Rydberg blockade on a 12-site patch of the kagome lattice, at detuning Δ = 1.5

12 atoms sit on a triangular grid of spacing 1 (dots are empty):
 1   .   .   .   .   2
   3   .   .   .   4
 .   5   6   7   8   .
   .   9   .  10   .
 .   .  11  12   .   .
A radius of 1.9 blockades 22 pairs: 1–3, 2–4, 3–5, 3–6, 4–7, 4–8, 5–6, 5–9, 6–7, 6–9, 6–10, 6–11, 7–8, 7–9, 7–10, 7–12, 8–10, 9–11, 9–12, 10–11, 10–12, 11–12. No such pair may be doubly excited. In units of half the Rabi frequency, H = −Σ σˣᵢ − Δk on the allowed configurations, where k counts excited atoms and Δ = 1.5. Bound the lowest energy E₀.

Bounds, including those on Hψ/ψ, ⟨k⟩ and the cliques' levels, are rounded outwards (lower ones down, upper ones up). Widths come from the printed bounds.

Keeping the blockade only inside the cliques {1}, {2,4}, {3,5,6}, {7,8,10}, {9,11,12} enlarges the space, which can only lower the energy. Each clique is then a superatom whose drive grows as √size, with lowest level −(1.5 + √(2.25 + 4×3))/2 > −2.638, −(1.5 + √(2.25 + 4×2))/2 > −2.351 and −(1.5 + √(2.25 + 4×1))/2 = −2, so E₀ ≥ −3×2.638 − 2.351 − 2 = −12.265.

Off-diagonal elements are ≤ 0, so E₀ ≥ min Hψ/ψ for any ψ > 0 (Barta). The N(k) configurations with k excitations leave at most F(k) atoms free to be excited. Take ψ = 0.95ᵏ. Then Hψ/ψ (last column) is lowest for an excited set that leaves the most free:
k | N | such a set | its free atoms | F | −k/0.95 − 1.5k − 0.95F ≥
0 | 1 | {} | {1…12} | 12 | −11.4
1 | 12 | {1} | {2,4…12} | 10 | −12.06
2 | 44 | {1,2} | {5…12} | 8 | −12.71
3 | 62 | {1,2,5} | {7,8,10,11,12} | 5 | −12.41
4 | 31 | {1,2,5,8} | {11,12} | 2 | −12.12
5 | 4 | {1,2,5,7,11} | {} | 0 | −12.77
So this ψ gives E₀ ≥ −12.77. From above, ψ = 1.4ᵏ weights the rows by N×1.96ᵏ ≈ 1, 23.5, 169, 467, 457, 116. The unrounded weights give ⟨k⟩ ≥ 3.3808, so E₀ ≤ −(1.5 + 2/1.4)⟨k⟩ ≤ −9.90.

Now let ψ be any function of k. Barta gives E₀ ≥ −12.38 if every ratio r(k) = ψ(k+1)/ψ(k) has F(k)r(k) ≤ 12.38 − 1.5k − k/r(k−1). Rounding each down:
  r(0) = 12.38/12 → 1.0316
  r(1) = (12.38 − 1.5 − 1/1.0316)/10 → 0.991
  r(2) = (12.38 − 3 − 2/0.991)/8 → 0.9202
  r(3) = (12.38 − 4.5 − 3/0.9202)/5 → 0.9239
  r(4) = (12.38 − 6 − 4/0.9239)/2 → 1.0252
and finally 12.38 − 7.5 − 5/1.0252 ≈ 0.0029 ≥ 0. This is a tridiagonal eigenproblem with squared off-diagonals (k+1)F(k) = 12, 20, 24, 20, 10. Rayleigh's upper bound replaces F(k) by its mean (k+1)N(k+1)/N(k), giving 12, 2²×44/12 ≈ 14.7, 3²×62/44 ≈ 12.7, 4²×31/62 ≈ 8.00, 5²×4/31 ≈ 3.23.

Or each excited atom brings its own factor:
atoms | neighbours | factor | true occupation ≈
1, 2 | 1: {3} | 1.48 | 0.78
3, 4 | 3: {1,5,6} | 0.7 | 0.01
5, 8 | 5: {3,6,9} | 1.02 | 0.60
11, 12 | 11: {6,9,10,12} | 1.02 | 0.34
9, 10 | 9: {5,6,7,11,12} | 0.68 | 0.01
6, 7 | 6: {3,5,7,9,10,11} | 1.02 | 0.11
Of the 154 configurations, none is worse than the first of these three:
  none excited, all free: −2×1.48 − 2×0.7 − 6×1.02 − 2×0.68 ≥ −11.840
  {1} excited, {2,4…12} free: −1.5 − 1/1.48 − 1.48 − 0.7 − 6×1.02 − 2×0.68 ≥ −11.836
  {1,2} excited, {5…12} free: −3 − 2/1.48 − 6×1.02 − 2×0.68 ≥ −11.832
So E₀ ≥ −11.840, against −12.77 with one factor.

Barta's and Rayleigh's bounds, each optimized separately, with parameters counted after symmetry and widths relative to the 3.2228 that driving provably gains below −7.5:
  ψ(k), from the two tridiagonal eigenvalues (5 parameters): [−12.3794, −9.9980], 74%
  a factor per excited atom (6 parameters): [−11.8067, −10.6747], 35%
  × a function of k (10 parameters): [−11.4248, −10.6797], 23%
  × a factor per free atom (15 parameters): [−10.8883, −10.7193], 5.2%
  × pair factors at distance 2 in the blockade graph (24 parameters): [−10.7501, −10.7224], 0.86%
  eigenvector (all 154 configurations): [−10.7229, −10.7228]

Elsewhere ψ(k) gives [−2.70, −2.44] at Δ = −4, [−7.95, −6.15] at Δ = 0, [−14.17, −11.84] at Δ = 2 and [−100.50, −100.16] at Δ = 20. For large Δ the ends approach −5Δ − 10/Δ and −5Δ − 3.23/Δ.